C₂¹¹⁺ at a bond length of 0.6, lowest σu state: a lower bound from the local energy, built term by term

An electron moves around two fixed nuclei on the z axis: A, of charge 6, at z = −0.3, and B, of charge 6, at z = 0.3. Its distances are a from A and b from B. E is the lowest level with angular momentum 0 about the z axis that is odd in z. In atomic units, without the constant Coulomb energy between A and B,
  H = −∇²/2 + V, with V = −6/a − 6/b.
A large variational calculation gives E ≈ −25.2148 (computed), and the continuum for this symmetry starts at 0. The task is to prove a lower bound without a basis set.

Use the prolate spheroidal coordinates λ = 5(a + b)/3 and μ = 5(a − b)/3, and let p = λ² − μ², so that λ ≥ 1, −1 ≤ μ ≤ 1 and V = −40λ/p. The lowest state is unique and has no nodes beyond those that its symmetry forces, so it is χ times a function of λ and μ that is even in μ, where χ = z. As ∇²χ = 0, ∇²(χf) = χΔf, where Δf = ∇²f + 2∇χ·∇f/χ. Then
  |∇λ|² = 100(λ² − 1)/(9p), |∇μ|² = 100(1 − μ²)/(9p), ∇λ·∇μ = 0, Δλ = 400λ/(9p) − 200/(9λp), Δμ = 200/(9μp) − 400μ/(9p).

The local energy of φ = χ exp(−S) is
  W = Hφ/φ = V + ΔS/2 − |∇S|²/2.
For any state ψ of this form, integration by parts gives ⟨ψ|H − W|ψ⟩ = ∫|∇ψ − ψ∇φ/φ|²/2 ≥ 0, so E ≥ inf W (Barta's inequality). Here S must be finite inside the region. It may have cusps, but no kink across a surface, which would add a delta function to W. W is concave in the coefficients of S, so optimizing them is a convex problem with one constraint for each configuration, and only a few constraints are active. Adding a multiple of f to S changes W at the rate Δf/2 − ∇S·∇f. It can raise the best bound by at most its coefficient times the sum of these rates, weighted by the active constraints' Lagrange multipliers. Limits are for ε → 0⁺. Where W diverges, the constraint is that its leading coefficient is not negative, and the rates are those of that coefficient. The rates use the printed coefficients. Multipliers and optimized values are only computed. The multipliers add up to 1, apart from those where W diverges, and negligible ones are left out. “Proved” means that W ≥ the bound, with its denominators cleared, was verified rigorously for all configurations by Bernstein subdivision. Proved bounds are rounded down, and the gaps and their percentages come from the bounds and E as printed.

Start with S = αλ, for which
  W = −100α/(9λp) − 50α²(λ² − 1)/(9p) + 40(5α − 9)λ/(9p).
With α = 3.6, E ≥ −72 is proved, which leaves a gap of 47 to the computed E.
At the optimum, the active constraints are:
  (1) λ = 1/ε + 1, μ = 0 (far away, in the midplane): W → −50α²/9, multiplier 1
  (2) λ = 1 + ε, μ = 1 (at B): εW → 50α/9 − 20, multiplier 7.2

Each new term comes from a scan of simple ones, with constants sized from the variational wave function. Every candidate in turn is added, with all the coefficients roughly optimized, and one is picked by how much of the gap it closes, with a penalty for a long Δf. The other candidates shown are sampled afterwards, favouring those that gain, but leaving out any that beat it or nearly tie. Pairs of the candidates shown are tried too, though some may be skipped. A pair is kept only if it looks clearly better than those tried that include the term picked and have no tiny coefficient. The search also tries dropping a term that it added earlier, or changing any constant in it. These tries are reported only when they are adopted.

Round 1. About 35 candidates are tried for a term βf, including these:
  f = μ²/(0.5 + λ), Δf = (200(3 − 5μ²)/(0.5 + λ) + 200μ²/(λ(0.5 + λ)²) − 400λμ²/(0.5 + λ)² + 200μ²(λ² − 1)/(0.5 + λ)³)/(9p).
  f = 1/λ, Δf = −200/(9λp).
  f = 1/λ², Δf = −200(1/λ⁴ + 1/λ²)/(9p).
  f = μ²/(2 + μ²), Δf = (200(3 − 5μ²)/(2 + μ²) + 200(9μ⁴ − 7μ²)/(2 + μ²)² + 800(μ⁴ − μ⁶)/(2 + μ²)³)/(9p).
  f = ln(0.5 + λ), Δf = (−200/(λ(0.5 + λ)) + 400λ/(0.5 + λ) − 100(λ² − 1)/(0.5 + λ)²)/(9p).
  f = ln(2 + μ²), Δf = (200(3 − 5μ²)/(2 + μ²) + 400(μ⁴ − μ²)/(2 + μ²)²)/(9p).
With all the coefficients optimized again:
  f | rates at (1), (2) | weighted sum | best β | bound
  μ²/(0.5 + λ) | 0, −9.9 | −71 | −0.73 | −32
  1/λ | 0, −5.6 | −40 | −0.88 | −45
  1/λ² | 0, −11 | −79 | −0.46 | −47
  μ²/(2 + μ²) | 0, −2.5 | −18 | −1.9 | −42
  ln(0.5 + λ) | 0, 3.7 | 27 | 1.9 | −43
  ln(2 + μ²) | 0, −3.7 | −27 | −1.5 | −37
Keep μ²/(0.5 + λ), so that S = αλ + βμ²/(0.5 + λ).
With β = −0.7 and α = 2.39, E ≥ −31.8 is proved, which leaves a gap of 6.6.
At the optimum, the active constraints are:
  (1) λ = 1/ε + 1, μ = 0 (far away, in the midplane): W → −50α²/9, multiplier 0.52
  (2) λ = 1, μ = 0.78 (between A and B, 0.066 from B): multiplier 0.48
Constraint (2) lies on λ = 1, where
  W = 200β/27 − 800β²μ²/81 + 20(15α + 20β − 54)/(27(1 − μ²)) − 2800βμ²/(81(1 − μ²)).

Round 2. About 35 candidates are tried for a term γf, including these:
  f = μ²/(2 + μ²).
  f = λ/(0.5 + λ), Δf = −400(1 − 2λ² − 2λ³)/(9λ(1 + 2λ)³(λ² − μ²)).
  f = 1/λ².
  f = μ², Δf = 200(3 − 5μ²)/(9p).
  f = μ⁶, Δf = 200(7μ⁴ − 9μ⁶)/(3p).
  f = 1/λ.
With all the coefficients optimized again:
  f | rates at (1), (2) | weighted sum | best γ | bound
  μ²/(2 + μ²) | 0, 0.31 | 0.15 | 2.4 | −31.3
  λ/(0.5 + λ) | 0, 6.3 | 3.0 | 1.6 | −27.4
  1/λ² | 0, −57 | −27 | −0.22 | −27.1
  μ² | 0, 11 | 5.3 | 0.39 | −29.5
  μ⁶ | 0, 62 | 30 | 0.014 | −31.2
  1/λ | 0, −28 | −13 | −0.36 | −27.2
Some of their pairs, including the one that looked best, as γf + δg:
  f | g | best γ, δ | bound
  1/λ² | μ² | −0.26, −0.10 | −26.8
  μ²/(2 + μ²) | λ/(0.5 + λ) | −0.13, 1.5 | −27.3
  λ/(0.5 + λ) | 1/λ² | −0.14, −0.25 | −27.1
  λ/(0.5 + λ) | μ² | 2.9, −0.44 | −25.6
Keep λ/(0.5 + λ) and μ², so that S = αλ + βμ²/(0.5 + λ) + γλ/(0.5 + λ) + δμ².
With δ = −0.5, γ = 3, β = 0.11 and α = 2.148, E ≥ −25.64 is proved, which leaves a gap of 0.43.
At the optimum, the active constraints are:
  (1) λ = 1.23, μ = 0.82 (0.12 from B): multiplier 0.86
  (2) λ = 1/ε + 1, μ = 0 (far away, in the midplane): W → −50α²/9, multiplier 0.14

Round 3. The term μ²/(0.5 + λ) now adds little, as the others alone can reach −25.63.
Drop it, so that S = αλ + γλ/(0.5 + λ) + δμ².
With δ = −0.435, γ = 2.84 and α = 2.148, E ≥ −25.64 is proved, which leaves a gap of 0.43.
At the optimum, the active constraints are:
  (1) λ = 1.23, μ = 0.82 (0.12 from B): multiplier 0.86
  (2) λ = 1/ε + 1, μ = 1 (far away, on the axis, on the side of B): W → −50α²/9, multiplier 0.14
Constraint (2) lies on λ = 1/ε + 1, where
  W → −50α²/9.

Round 4. About 25 candidates are tried for a term βf, including these:
  f = 1/λ².
  f = ln(2 − μ²), Δf = (200(5μ² − 3)/(2 − μ²) + 400(μ⁴ − μ²)/(2 − μ²)²)/(9p).
  f = λ², Δf = 200(5λ² − 3)/(9p). It makes ε²W → −200β²/9 at λ = 1/ε + 1, μ = 0, so β = 0.
  f = μ⁴, Δf = 400(5μ² − 7μ⁴)/(9p).
  f = ln(2 + μ) + ln(2 − μ), Δf = −200(4 − 7μ² + μ⁴)/(3(λ² − μ²)(μ² − 4)²).
  f = 1/(2 + μ) + 1/(2 − μ), Δf = −800(12 − 19μ² + μ⁴)/(9(λ² − μ²)(μ² − 4)³).
With all the coefficients optimized again:
  f | rates at (1), (2) | weighted sum | best β | bound
  1/λ² | 4.6, 0 | 4.0 | 0.024 | −25.57
  ln(2 − μ²) | −3.5, 0 | −3.0 | −0.073 | −25.46
  μ⁴ | 12, 0 | 10 | 0.025 | −25.39
  ln(2 + μ) + ln(2 − μ) | −0.61, 0 | −0.52 | −0.53 | −25.42
  1/(2 + μ) + 1/(2 − μ) | 1.4, 0 | 1.2 | 0.21 | −25.43
Keep μ⁴, so that S = αλ + γλ/(0.5 + λ) + δμ² + βμ⁴.
With β = 0.025, δ = −0.472, γ = 2.82 and α = 2.138, E ≥ −25.396 is proved, which leaves a gap of 0.18.
At the optimum, the active constraints are:
  (1) λ = 1.23, μ = 0.7 (0.16 from B): multiplier 0.69
  (2) λ = 1.23, μ = 1 (on the axis, 0.069 from B): multiplier 0.17
  (3) λ = 1/ε + 1, μ = 0 (far away, in the midplane): W → −50α²/9, multiplier 0.14
Constraint (2) lies on μ = 1, where
  W = −100γ/(9λ(0.5 + λ)(λ² − 1)) + 200γλ/(9(0.5 + λ)(λ² − 1)) − 100γ/(9(0.5 + λ)²) + 100γ/(9(0.5 + λ)²(λ² − 1)) − 200γλ²/(9(0.5 + λ)²(λ² − 1)) + 100γλ/(9(0.5 + λ)³) − 100α/(9λ(λ² − 1)) − 200(2β + δ)/(9(λ² − 1)) + 40(5α − 9)λ/(9(λ² − 1)) − 50(α + γ/(0.5 + λ) − γλ/(0.5 + λ)²)²/9.

Round 5. About 20 candidates are tried for a term ηf, including these:
  f = ln(5 + λ² − μ²), Δf = (400(λ² − μ² − λ⁴ + μ⁴)/(5 + λ² − μ²)² − 200(6 − 5λ² − 5μ²)/(5 + λ² − μ²))/(9p).
  f = ln(1.5 − μ²), Δf = (200(5μ² − 3)/(1.5 − μ²) + 400(μ⁴ − μ²)/(1.5 − μ²)²)/(9p).
  f = ln(1.3 + μ) + ln(1.3 − μ), Δf = −20000(169 − 315μ² + 100μ⁴)/(3(100μ² − 169)²(λ² − μ²)).
  f = μ⁴/λ², Δf = 200(10μ²/λ² − μ⁴/λ⁴ − 15μ⁴/λ²)/(9p).
  f = λ². It makes ε²W → −200η²/9 at λ = 1/ε + 1, μ = 0, so η = 0.
With all the coefficients optimized again:
  f | rates at (1), (2), (3) | weighted sum | best η | bound
  ln(5 + λ² − μ²) | −0.12, 12, 0 | 2.0 | 0.069 | −25.287
  ln(1.5 − μ²) | −16, 87, 0 | 3.8 | 0.0053 | −25.379
  ln(1.3 + μ) + ln(1.3 − μ) | −13, 63, 0 | 1.7 | 0.010 | −25.378
  μ⁴/λ² | 15, −50, 0 | 1.9 | 0.0022 | −25.390
Keep ln(5 + λ² − μ²), so that S = αλ + γλ/(0.5 + λ) + δμ² + βμ⁴ + η ln(5 + λ² − μ²).
With η = 0.07, β = 0.025, δ = −0.4595, γ = 2.714 and α = 2.1335, E ≥ −25.29 is proved, which leaves a gap of 0.075.

In all, S = 2.1335λ + 2.714λ/(0.5 + λ) − 0.4595μ² + 0.025μ⁴ + 0.07 ln(5 + λ² − μ²)
gives E ≥ −25.29. The gap is 0.16% of the first one, and 0.30% of the binding energy. Optimized, all the terms give −25.287, and leaving out one that was added earlier would give:
  without λ/(0.5 + λ): −32.2
  without μ²: −26.66
  without μ⁴: −25.51